Order of two Bloch levels at U in an orthorhombic lattice with space group Pnna

A particle in the infinite continuum has H = −∇² + V, with

V = −0.8 C₁ + 0.8 C₂ + 0.4 C₃
C₁ = sin x sin z
C₂ = cos y cos z
C₃ = sin 2x sin y

The coordinates are the phases bᵢ·r of the cell's reciprocal basis, so ∇² = ∂x² + 1.5∂y² + 0.5∂z², with energies in units of ħ²b₁²/2m. Reciprocal vectors G = (h, j, l) have integer entries, and |G|² = h² + 1.5j² + 0.5l².

At Bloch vector k = (1/2, 0, 1/2), sector A is odd under (x, y, z) → (−x + π, −y, z) and (−x + π, y + π, −z + π). Sector B is odd under (−x, −y, −z) and (x + π, −y + π, z + π). Bound their lowest levels, E_A and E_B, and Δ = E_B − E_A.

Bounds are rounded outwards (lower ones down, upper ones up). Percentages, and bounds on Δ for this V, come from the printed numbers.

Term by term V ≥ −(0.8×1 + 0.8×1 + 0.4×1) = −2, and subdividing the cell proves V ≥ v = −1.16.

Sector A has symmetrized waves of kinetic energy 0.375, 1.375, 1.875, …, of which 14 are needed.

function | kinetic energy t | mean square
f₁ = cos(x/2 + z/2) − sin(x/2 − z/2) | 0.375 | 1
f₂ = sin(x/2 + 3z/2) − cos(x/2 − 3z/2) | 1.375 | 1
f₃ = sin(x/2 + z/2) cos y − cos(x/2 − z/2) cos y | 1.875 | 1/2
f₄ = sin(3x/2 + z/2) + cos(3x/2 − z/2) | 2.375 | 1
f₅ = cos(x/2 + 3z/2) cos y − sin(x/2 − 3z/2) cos y | 2.875 | 1/2
f₆ = cos(3x/2 + 3z/2) + sin(3x/2 − 3z/2) | 3.375 | 1
f₇ = cos(3x/2 + z/2) cos y + sin(3x/2 − z/2) cos y | 3.875 | 1/2
f₈ = cos(3x/2 + z/2) sin y − sin(3x/2 − z/2) sin y | 3.875 | 1/2
f₉ = sin(3x/2 + 3z/2) cos y + cos(3x/2 − 3z/2) cos y | 4.875 | 1/2
f₁₀ = cos(x/2 + z/2) cos 2y − sin(x/2 − z/2) cos 2y | 6.375 | 1/2
f₁₁ = sin(x/2 + 3z/2) cos 2y − cos(x/2 − 3z/2) cos 2y | 7.375 | 1/2
f₁₂ = sin(5x/2 + z/2) sin y + cos(5x/2 − z/2) sin y | 7.875 | 1/2
f₁₃ = sin(3x/2 + z/2) sin 2y − cos(3x/2 − z/2) sin 2y | 8.375 | 1/2
f₁₄ = cos(5x/2 + z/2) sin 2y + sin(5x/2 − z/2) sin 2y | 12.375 | 1/2

C₁f₁ = −(1/4) f₁ − (1/4) f₂ + (1/4) f₄ − (1/4) f₆
C₂f₁ = −(1/2) f₃ + (1/2) f₅
C₃f₁ = −(1/2) f₈ + (1/2) f₁₂
Vf₁ = 0.2 f₁ + 0.2 f₂ − 0.4 f₃ − 0.2 f₄ + 0.4 f₅ + 0.2 f₆ − 0.2 f₈ + 0.2 f₁₂
C₁f₃ = (1/4) f₃ + (1/4) f₅ + (1/4) f₇ − (1/4) f₉
C₂f₃ = −(1/4) f₁ + (1/4) f₂ − (1/4) f₁₀ + (1/4) f₁₁
C₃f₃ = −(1/4) f₁₃ − (1/4) f₁₄
Vf₃ = −0.2 f₁ + 0.2 f₂ − 0.2 f₃ − 0.2 f₅ − 0.2 f₇ + 0.2 f₉ − 0.2 f₁₀ + 0.2 f₁₁ − 0.1 f₁₃ − 0.1 f₁₄

So f₁ has energy θ = 0.375 + 0.2 = 0.575, and squared couplings (after normalization) w₂ = 0.2² = 0.04, w₃ = 0.4²/2 = 0.08, w₄ = 0.2² = 0.04, w₅ = 0.4²/2 = 0.08, w₆ = 0.2² = 0.04, w₈ = 0.2²/2 = 0.02 and w₁₂ = 0.2²/2 = 0.02. Orthogonal to f₁ and f₃, H ≥ t + v ≥ 1.375 − 1.16 = 0.215. So E = 0.018 is a lower bound if the Schur complement of H − E on f₁ and f₃ is nonnegative. Each other function lowers that by at most the product of its couplings over t + v − E, which leaves [[a, b], [b, c]], with
a = 0.557 − 0.04/0.197 − 0.04/1.197 − 0.08/1.697 − 0.04/2.197 − 0.02/2.697 − 0.02/6.697 ≥ 0.2447
c = 0.8285 − 0.04/0.197 − 0.02/1.697 − 0.02/2.697 − 0.02/3.697 − 0.02/5.197 − 0.02/6.197 − 0.005/7.197 − 0.005/11.197 ≥ 0.5926
|b| = |−0.2 − 0.04/0.197 + 0.04/1.697| ≤ 0.3795
As a > 0 and ac ≥ b², E_A ≥ 0.018. From above, f₁ + u f₃ has energy (0.575 − 0.4 u + 0.8375 u²)/(1 + 0.5 u²), and u = 0.34 gives E_A ≤ 0.507.

Sector B starts at t = 0.375, 1.375, 1.875, …, of which 14 are needed.

function | t | mean square
g₁ = sin(x/2 + z/2) | 0.375 | 1/2
g₂ = sin(x/2 − 3z/2) | 1.375 | 1/2
g₃ = sin(x/2 − z/2) cos y | 1.875 | 1/4
g₄ = sin(3x/2 − z/2) | 2.375 | 1/2
g₅ = sin(x/2 + 3z/2) cos y | 2.875 | 1/4
g₆ = sin(3x/2 + 3z/2) | 3.375 | 1/2
g₇ = sin(3x/2 + z/2) cos y | 3.875 | 1/4
g₈ = cos(3x/2 − z/2) sin y | 3.875 | 1/4
g₉ = sin(3x/2 − 3z/2) cos y | 4.875 | 1/4
g₁₀ = sin(x/2 + z/2) cos 2y | 6.375 | 1/4
g₁₁ = sin(x/2 − 3z/2) cos 2y | 7.375 | 1/4
g₁₂ = cos(5x/2 + z/2) sin y | 7.875 | 1/4
g₁₃ = cos(3x/2 + z/2) sin 2y | 8.375 | 1/4
g₁₄ = cos(5x/2 − z/2) sin 2y | 12.375 | 1/4

C₁g₁ = (1/4) g₁ − (1/4) g₂ + (1/4) g₄ − (1/4) g₆
C₂g₁ = (1/2) g₃ + (1/2) g₅
C₃g₁ = (1/2) g₈ − (1/2) g₁₂
Vg₁ = −0.2 g₁ + 0.2 g₂ + 0.4 g₃ − 0.2 g₄ + 0.4 g₅ + 0.2 g₆ + 0.2 g₈ − 0.2 g₁₂
C₁g₃ = −(1/4) g₃ + (1/4) g₅ − (1/4) g₇ + (1/4) g₉
C₂g₃ = (1/4) g₁ + (1/4) g₂ + (1/4) g₁₀ + (1/4) g₁₁
C₃g₃ = (1/4) g₁₃ − (1/4) g₁₄
Vg₃ = 0.2 g₁ + 0.2 g₂ + 0.2 g₃ − 0.2 g₅ + 0.2 g₇ − 0.2 g₉ + 0.2 g₁₀ + 0.2 g₁₁ + 0.1 g₁₃ − 0.1 g₁₄

Here θ = 0.375 − 0.2 = 0.175, and w₂ = 0.2² = 0.04, w₃ = 0.4²/2 = 0.08, w₄ = 0.2² = 0.04, w₅ = 0.4²/2 = 0.08, w₆ = 0.2² = 0.04, w₈ = 0.2²/2 = 0.02 and w₁₂ = 0.2²/2 = 0.02. Keeping g₁ and g₃, with E = −0.075 below 1.375 − 1.16:
a = 0.25 − 0.04/0.29 − 0.04/1.29 − 0.08/1.79 − 0.04/2.29 − 0.02/2.79 − 0.02/6.79 ≥ 0.0087
c = 1.075 − 0.04/0.29 − 0.02/1.79 − 0.02/2.79 − 0.02/3.79 − 0.02/5.29 − 0.02/6.29 − 0.005/7.29 − 0.005/11.29 ≥ 0.9053
|b| = |0.2 − 0.04/0.29 + 0.04/1.79| ≤ 0.0845
As a > 0 and ac ≥ b², E_B ≥ −0.075. From above, g₁ + u g₃ has energy (0.175 + 0.4 u + 1.0375 u²)/(1 + 0.5 u²), and u = −0.21 gives E_B ≤ 0.134.

So far −0.582 ≤ Δ ≤ 0.116, which leaves the order open. Now let P project on a sector's n functions of least kinetic energy, listed above or not. Ritz's upper bound ignores the rest. Schur's lower bound keeps the couplings to them, but lowers V to −1.16 among them. Aronszajn's lowers W = V + 1.16 ≥ 0 to WP(PWP)⁻¹PW, and also bounds the second level, which Temple's inequality needs.

sector | n | Ritz (upper) | Schur | Aronszajn | Temple | (upper − best lower)/splitting | time
A | 1 | 0.58 | 0.06 | 0.12 | no bound | 135% | 5 ms
A | 4 | 0.432 | 0.340 | 0.348 | 0.171 | 25% | 5 ms
A | 9 | 0.393 | 0.374 | 0.375 | 0.311 | 5.3% | 5 ms
A | 20 | 0.3825 | 0.3785 | 0.3786 | 0.3521 | 1.1% | 7 ms
A | 44 | 0.37929 | 0.37915 | 0.37915 | 0.37745 | 0.041% | 12 ms
A | 99 | 0.3791641 | 0.3791629 | 0.3791629 | 0.3791371 | 0.00035% | 29 ms
B | 1 | 0.18 | −0.14 | −0.08 | −2.29 | 76% | 5 ms
B | 4 | 0.12 | −0.02 | 0.00 | −0.12 | 35% | 5 ms
B | 9 | 0.048 | 0.034 | 0.035 | 0.001 | 3.8% | 5 ms
B | 20 | 0.0407 | 0.0368 | 0.0369 | 0.0182 | 1.1% | 7 ms
B | 44 | 0.037446 | 0.037361 | 0.037363 | 0.036551 | 0.024% | 11 ms
B | 99 | 0.03736973 | 0.03736874 | 0.03736875 | 0.03735269 | 0.00029% | 30 ms

Hence −0.34179535 ≤ Δ ≤ −0.34179317, and B is lower. Among all the levels at this k (uncertified), E_A is shared by bands 3 and 4 and E_B is shared by bands 1 and 2.

First-order perturbation theory gives Δ = −0.4. Second order gives 0.575 − 0.04/1 − 0.08/1.5 − 0.04/2 − 0.08/2.5 − 0.04/3 − 0.02/3.5 − 0.02/7.5 ≈ 0.408 for A, which is provably too high, by about 8.4% of |Δ|. For B it gives 0.175 − 0.04/1 − 0.08/1.5 − 0.04/2 − 0.08/2.5 − 0.04/3 − 0.02/3.5 − 0.02/7.5 ≈ 0.008, which is provably too low, by about 8.6% of |Δ|.

With λV in place of V, second order predicts Δ ≈ −0.4 λ.

λ | predicted | certified Δ
−1 | 0.400 | [0.341, 0.342]
0.25 | −0.100 | [−0.0990, −0.0989]
0.5 | −0.200 | [−0.193, −0.192]
1 | −0.400 | [−0.342, −0.341]
2 | −0.800 | [−0.475, −0.474]
4 | −1.60 | [−0.477, −0.476]